Weighted cluster bounds for the pair-hopping model on the chain at n = 1

Spin-½ electrons move on an infinite one-dimensional lattice. The bonds are j–(j+1). Each site has two bonds.

  H = Σ_bonds [−t T_ij − W P_ij] + Σ_sites (U/2) q_i²,

with T_ij = Σ_σ (c†_iσ c_jσ + h.c.), q_i = n_i − 1 and P_ij = c†_i↑ c†_i↓ c_j↓ c_j↑ + h.c. Here t = 1, W = −2 and U = −2. There is n = 1 electron per site, and e is the ground-state energy per site. How well do clusters of 2 to 8 sites bound e from below?

Bounds are rounded outwards (lower ones down, upper ones up). Unless stated otherwise, gaps and percentages come from the printed numbers.

Single bonds. Sharing each site's terms equally among its bonds writes H as a sum of two-site operators h.
  1 per cell: h = −T_12 + 2 P_12 − 0.5(q_1² + q_2²). Its covalent and even ionic singlets form [[0, −2], [−2, 1]]. With N = 0 to 4 electrons the lowest levels are −1, −1.5, −3, −1.5 and −1.
The minima add, so e ≥ −3.

Upper bounds come from trial states. Uncorrelated sites, filled at random so as to minimize just the on-site terms, have energy −1. A Hartree–Fock state in a doubled cell (densities that differ by up to 0.27 on equivalent sites) gives e ≤ −1.4999. Matrix-product states of bond dimension 16, 40 and 100 give e ≤ −2.2961, −2.2971 and −2.2972. A gap is the distance from a lower bound to −2.2972, relative to the energy −1 + 2.2972 = 1.2972 gained over the uncorrelated sites.

Anderson's clusters. Averaging a ground state over the lattice's symmetries keeps its energy and gives equivalent terms equal means. So if a cluster operator h has the same total coefficient, for each type of term, as one cell of H, then e = ⟨h⟩, which is at least the lowest level λ of h over all sectors of particle number and Sᶻ. Particle–hole symmetry makes a chemical potential unnecessary. A cluster's means refer to the lowest state of h, or to a mixture if there are several. The table gives the lower bound on e when each total is shared equally, and when the shares are optimized.
row | sites | bonds | largest sector | equal weights | optimized | gap | seconds
(a) | 0 1 2 | 2 | 9 | −2.4457 | −2.4403 | 11% | <0.1
(b) | 0 1 2 3 | 3 | 36 | −2.5130 | −2.4301 | 10% | <0.1
(c) | 0 1 2 3 4 | 4 | 100 | −2.3929 | −2.3554 | 4.5% | <0.1
(d) | 0 1 2 3 4 5 | 5 | 400 | −2.4222 | −2.3535 | 4.3% | 0.3
(e) | 0 1 2 3 4 5 6 | 6 | 1225 | −2.3683 | −2.3291 | 2.5% | 0.9
(f) | 0 1 2 3 4 5 6 7 | 7 | 4900 | −2.3847 | −2.3284 | 2.4% | 7
With equal weights (b), (d) and (f) each lose to some smaller cluster. Optimized, (c) with 5 sites beats every equal-weight row.

Number the sites as listed, from 1. Row (a) has bonds 12 23. Its optimized weights round to
  h = −(T_12 + T_23)/2 + 2(P_12 + P_23)/2 + 0.44(q_1² + q_3²)/2 − 1.44 q_2².
With 0, 1, 2, … electrons the lowest levels are about −1.00, −1.48, −2.440, −2.396, −2.440, −1.48, −1.00. The proved minimum gives e ≥ −2.4403.

Row (c) has bonds 12 23 34 45. Its optimized weights round to
  h = −0.31(T_12 + T_45)/2 − 0.69(T_23 + T_34)/2 + 0.66(P_12 + P_45)/2 + 1.34(P_23 + P_34)/2 + 0.21(q_1² + q_5²)/2 − 0.68(q_2² + q_4²)/2 − 0.53 q_3².
The levels are about −1.00, −1.21, −2.02, −2.14, −2.355, −2.355, −2.355, −2.14, −2.02, −1.21, −1.00. The proved minimum gives e ≥ −2.3554.

Row (d) has bonds 12 23 34 45 56. Its optimized weights round to
  h = −0.19(T_12 + T_56)/2 − 0.48(T_23 + T_45)/2 − 0.33 T_34 + 0.33(P_12 + P_56)/2 + (P_23 + P_45)/2 + 0.67 P_34 + 0.1(q_1² + q_6²)/2 − 0.24(q_2² + q_5²)/2 − 0.86(q_3² + q_4²)/2.
The levels are about −1.00, −1.17, −1.96, −2.04, −2.30, −2.335, −2.353, −2.335, −2.30, −2.04, −1.96, −1.17, −1.00. The proved minimum gives e ≥ −2.3535.

Row (e) has bonds 12 23 34 45 56 67. In its certificate, h is the sum over rows of the coefficient times the average of the operators.
operators | equal share | mean at equal shares (uncertified) | optimized coefficient, rounded
T_ij, total −1:
  T_12, T_67 | 1/3 | 0.03 | −0.14
  T_23, T_56 | 1/3 | 0.10 | −0.36
  T_34, T_45 | 1/3 | 0.07 | −0.5
q_i², total −1:
  q_1², q_7² | 2/7 | 1.00 | 0.09
  q_2², q_6² | 2/7 | 0.99 | −0.29
  q_3², q_5² | 2/7 | 0.98 | −0.51
  q_4² | 1/7 | 0.99 | −0.29
P_ij, total 2:
  P_12, P_67 | 1/3 | −0.82 | 0.29
  P_23, P_56 | 1/3 | −0.51 | 0.71
  P_34, P_45 | 1/3 | −0.64 | 1
The levels are about −1.00, −1.15, −1.81, −1.88, −2.20, −2.24, −2.329, −2.328, −2.329, −2.24, −2.20, −1.88, −1.81, −1.15, −1.00. The proved minimum gives e ≥ −2.3292. A separate certificate, not shown, has less rounded coefficients, and its own minimum over all particle numbers gives −2.3291. Equal weights let ⟨P_23⟩ exceed ⟨P_12⟩ by 0.31, and the optimum brings both to about −0.64.

Reweighting (e) gains 0.0392, or 55% of its gap at equal weights. By the unrounded bounds of separate runs, reweighting only P_ij gives 85% of that gain, only T_ij gives 14% and only q_i² gives 11%. Reweighting all but P_ij gives 18%, all but T_ij gives 94% and all but q_i² gives 95%.

The gap 0.0319 of (e) splits among the terms of H by the difference of their uncertified means:
term | coefficient per site | mean in the bound | in the best trial state | part of the gap
T_ij | −1 | 0.05808 | 0.06077 | −0.0027
q_i² | −1 | 0.99020 | 0.98996 | 0.0002
P_ij | 2 | −0.64041 | −0.62328 | 0.0343
These approximate parts add up to 0.0318.

Result: −2.3284 ≤ e ≤ −2.2972, a gap of 2.4%. The lower bound comes from row (f), by a separate certificate that is not shown. The best mean-field energy found, −1.4999, is too high by 0.7973 to 0.8285.